14 repelling beads joined by 19 springs into a ladder with 7 rungs

Classical beads a to n move in three dimensions. Each of the springs ab, an, bc, bm, cd, cl, de, dk, ef, ej, fg, fi, gh, hi, ij, jk, kl, lm, mn has the energy r²/2, and each of the 91 pairs of beads adds 1/r³, r being their distance. Springs can cross. Enclose the lowest energy E₀.

Bounds are rounded outwards (lower ones down, upper ones up), the best c down, and energies in other dimensions up. Gaps come from the printed bounds.

For any w > 0, 1/r³ ≥ m(w) − wr²/2 with m = (5/2)(w/3)^(3/5), and equality at w = 3/r⁵. Giving each pair a weight w leaves Σ m(w) plus a quadratic form in the positions, with the matrix Ω = L − L(w), where L is the springs' graph Laplacian and L(w) that of the weights. So Ω ⪰ 0 proves E₀ ≥ Σ m(w).

Equal weights. The degrees are 2, 3, 3, 3, 3, 3, 2, 2, 3, 3, 3, 3, 3, 2, and det(λ − L) = λ(λ − 2)(λ³ − 5λ² + 6λ − 1)(λ³ − 7λ² + 14λ − 7)(λ³ − 11λ² + 38λ − 41)(λ³ − 13λ² + 54λ − 71). Its lowest nonzero root, 0.19806, must cover the eigenvalue 14w of L(w), so w = 0.01414 (rounded down) and E₀ ≥ 9.14.

Paths. There are 19, 22, 18, 14, 10, 6, 2 pairs at graph distances D = 1, 2, 3, 4, 5, 6, 7. Try w = c/D⁵. By Cauchy–Schwarz a pair's r² is at most D times the sum of r² along a shortest path, so it loads each spring there by c/D⁴, shared equally among such paths. The loads, divided by c, are
cd de jk kl: 1 + 3/16 + 5/81 + 6/256 + 5/625 + 3/1296 + 1/2401 = 1.2834
bc ef ij lm: 1 + 3/16 + 4/81 + 4/256 + 4/625 + 3/1296 + 1/2401 = 1.2616
ab fg hi mn: 1 + 2/16 + 2/81 + 2/256 + 2/625 + 2/1296 + 1/2401 = 1.1627
dk: 1 + 2/16 + 2/81 + 2/256 + (6/5)/625 + (2/3)/1296 + (2/7)/2401 = 1.1601
cl ej: 1 + 2/16 + 2/81 + (3/2)/256 + (6/5)/625 + (2/3)/1296 + (2/7)/2401 = 1.1581
bm fi: 1 + 2/16 + (4/3)/81 + 1/256 + (4/5)/625 + (2/3)/1296 + (2/7)/2401 = 1.1473
an gh: 1 + 1/16 + (2/3)/81 + (1/2)/256 + (2/5)/625 + (1/3)/1296 + (2/7)/2401 = 1.0737
Loads up to 1 keep Ω ⪰ 0, so c ≈ 0.7792. The unrounded c gives m ≈ 1.1134, 0.1392, 0.0412, 0.0174, 0.0089, 0.0052, 0.0032 and E₀ ≥ 25.32. Testing Ω directly allows c = 0.822, for 26.15.

Free weights. E is convex in the Gram matrix of the beads, so its minimum in 13 dimensions is easy to find, and its unrounded distances give the best w, here rounded down.
pairs | D | r | w | m
ab fg hi mn | 1 | 1.314 | 0.766 | 1.10206
an gh | 1 | 1.289 | 0.841 | 1.16559
bc ef ij lm | 1 | 1.342 | 0.69 | 1.03509
bm fi | 1 | 1.327 | 0.727 | 1.06804
cd de jk kl | 1 | 1.347 | 0.676 | 1.02243
cl ej | 1 | 1.329 | 0.723 | 1.06451
dk | 1 | 1.329 | 0.723 | 1.06451
ac eg hj ln | 2 | 2.655 | 0.0227 | 0.13344
am bn fh gi | 2 | 1.854 | 0.136 | 0.39065
bd df ik km | 2 | 2.689 | 0.0213 | 0.12844
bl cm ei fj | 2 | 1.888 | 0.125 | 0.37138
ce jl | 2 | 2.694 | 0.0211 | 0.12771
ck dj dl ek | 2 | 1.892 | 0.123 | 0.36780
ad dg hk kn | 3 | 4.002 | 0.00292 | 0.03898
al cn eh gj | 3 | 2.961 | 0.0131 | 0.09595
be cf il jm | 3 | 4.035 | 0.0028 | 0.03802
bk di dm fk | 3 | 2.999 | 0.0123 | 0.09239
cj el | 3 | 3.004 | 0.0122 | 0.09194
ae cg hl jn | 4 | 5.349 | 0.000684 | 0.01632
ak dh dn gk | 4 | 4.211 | 0.00226 | 0.03343
bf im | 4 | 5.377 | 0.000667 | 0.01607
bj ci em fl | 4 | 4.248 | 0.00216 | 0.03253
af bg hm in | 5 | 6.691 | 0.000223 | 0.00833
aj ch en gl | 5 | 5.507 | 0.000592 | 0.01496
bi fm | 5 | 5.538 | 0.000575 | 0.01471
ag hn | 6 | 8.004 | 0.0000912 | 0.00487
ai bh fn gm | 6 | 6.817 | 0.000203 | 0.00787
ah gn | 7 | 8.108 | 0.0000856 | 0.00469
Ω has the diagonal 0.214, 0.516, 0.588, 0.601, 0.588, 0.516, 0.214, 0.214, 0.516, 0.588, 0.601, 0.588, 0.516, 0.214, and exact elimination finds only the positive pivots 0.214, 0.260, 0.273, 0.274, 0.264, 0.210, 0.01, 0.09, 0.110, 0.115, 0.110, 0.09, 0.01. So E₀ ≥ 27.901. Weights of 14 digits (0.03 s) give 27.925621, and with the best of 150 descents in 3D,
27.925621 ≤ E₀ ≤ 27.925622.

Relative to the upper bound, the gap is 67% with equal weights, 9.3% with paths, 6.4% with the best c and under 0.0001% with free weights. The relaxed optimum spans 2 dimensions (numerically), with Σx² = 100, 6.07 along its principal axes. In a ground state the form ½ Σ Ω_ij x_i·x_j of the 14-digit weights can't exceed their gap, 1×10⁻⁶. Past its lowest 3, the eigenvalues of that Ω exceed 0.020, so the squared distances from a plane sum to at most 0.0001. In 1D the best found is 60.546.